Certified correlations of a spin-½ Heisenberg strip with three sites, one triangle and one square per cell

Each cell n ∈ ℤ has spins aₙ, bₙ and cₙ of length ½ (ħ = 1), and

H = Σₙ [aₙ·bₙ + aₙ·cₙ + bₙ·cₙ + aₙ·aₙ₊₁ + bₙ·bₙ₊₁].

Bound the mean of O = aₙ·aₙ₊₁, averaged over n, in every ground state, and then other correlations.

Bounds are rounded outwards (lower ones down, upper ones up). Widths come from the printed bounds.

The spectrum of O runs from −0.75 to 0.25. A matrix-product state of bond dimension χ = 48 has energy at most U = −1.3886 per cell. A ground state of H is a trial state for H + tΣₙO, so if that operator's energy is at least L(t), then t⟨O⟩ ≥ L(t) − U.

For t = 2, that operator is the sum of the translates of

K = 0.25 a₁·b₁ + 0.75 a₂·b₂ + a₂·c₂ + 0.25 b₁·c₁ + 0.75 b₂·c₂ + 1.5 a₁·a₂ + 1.5 a₂·a₃ + b₁·b₂.

The sectors of K begin at −2.58104 for total spin ½, −2.527 for 3/2, −1.299 for 5/2 and 1.75 for 7/2. So ⟨O⟩ ≥ (−2.582 + 1.3886)/2 ≥ −0.597.

For t = −1, take

K = a₁·b₁ + a₁·c₁ + b₁·c₁ + b₁·b₂.

The cluster also holds a₂, which this operator leaves free but the sectors count. The sectors of K begin at −1.5 for total spin ½, −1 for 3/2 and 1 for 5/2. So ⟨O⟩ ≤ (−1.5 + 1.3886)/(−1) ≤ 0.112.

Averaged over translations, any state's density matrix on the consecutive sites a₁, b₁, c₁, a₂, b₂, c₂, a₃, b₃, c₃, a₄, b₄ (written a₁…b₄) has equal marginals on its first and last eight spins. Minimizing the energy over all such matrices, at round values of t picked with hindsight from the optimization below, gives:

t | L(t) | ⟨O⟩
−1 | −1.251 | ≤ −0.137
−0.5 | −1.298 | ≤ −0.181
−0.2 | −1.3818 | ≤ −0.034
2 | −2.396 | ≥ −0.504
5 | −3.882 | ≥ −0.499
10 | −6.376 | ≥ −0.499

With t optimized for each side, and shown rounded, the interval closes as follows. Each row rests on separate certificates, which are not printed. At infinite t, H drops out, which leaves a bound on O alone, such as an end of its spectrum. Widths are fractions of the operator's spectral range.

best cluster tried of each length, by L(0) | L(0) | best t (lower, upper) | ⟨O⟩ | width | time
a₁…b₂ | −1.869 | ∞, −1.241 | −0.75 to 0.101 | 85% | 0.05 s
a₁…c₂ | −1.869 | ∞, −1.241 | −0.75 to 0.101 | 85% | 0.04 s
a₁…a₃ | −1.685 | ∞, −1.41 | −0.501 to 0.094 | 60% | 0.06 s
a₁…b₃ | −1.483 | 57, −0.637 | −0.500 to −0.173 | 33% | 0.1 s
b₁…a₄ | −1.464 | 12.5, −0.59 | −0.500 to −0.178 | 32% | 0.2 s
a₁…a₄ | −1.458 | 8.0, −0.55 | −0.500 to −0.182 | 32% | 0.7 s
a₁…b₄ | −1.457 | 6.6, −0.55 | −0.499 to −0.183 | 32% | 3 s

Without any U, a₁…b₄ allows −0.501 to 0.25; with U = −0.87499 (χ = 1), −0.501 to 0.225; with U = −1.142 (χ = 2), −0.501 to 0.092; with U = −1.339 (χ = 4), −0.501 to −0.104; with U = −1.371 (χ = 8), −0.500 to −0.153.

The same method bounds other means. The last two columns, from the density matrix that gives L(0) and from the trial state, are uncertified.

operator | spectral range | proved on a₁…b₄ | width | at L(0) | trial state
aₙ·bₙ | 1 | −0.310 to 0.200 | 51% | −0.013 | 0.032
aₙ·cₙ | 1 | −0.661 to 0.080 | 74% | −0.321 | −0.348
aₙ·aₙ₊₁ | 1 | −0.499 to −0.183 | 32% | −0.401 | −0.362
cₙ·aₙ₊₁ | 1 | −0.093 to 0.236 | 33% | 0.152 | 0.148
bₙ·aₙ₊₁ | 1 | −0.209 to 0.177 | 39% | 0.002 | −0.024
cₙ·cₙ₊₁ | 1 | −0.451 to −0.064 | 39% | −0.312 | −0.241
cₙ·aₙ₊₂ | 1 | −0.333 to 0.096 | 43% | −0.133 | −0.112
aₙ·cₙ₊₁ | 1 | −0.093 to 0.236 | 33% | 0.152 | 0.148
bₙ·aₙ₊₂ | 1 | −0.216 to 0.191 | 41% | 0.001 | 0.035

The signs of ⟨aₙ·bₙ⟩, ⟨aₙ·cₙ⟩, ⟨cₙ·aₙ₊₁⟩, ⟨bₙ·aₙ₊₁⟩, ⟨cₙ·aₙ₊₂⟩, ⟨aₙ·cₙ₊₁⟩ and ⟨bₙ·aₙ₊₂⟩ stay open.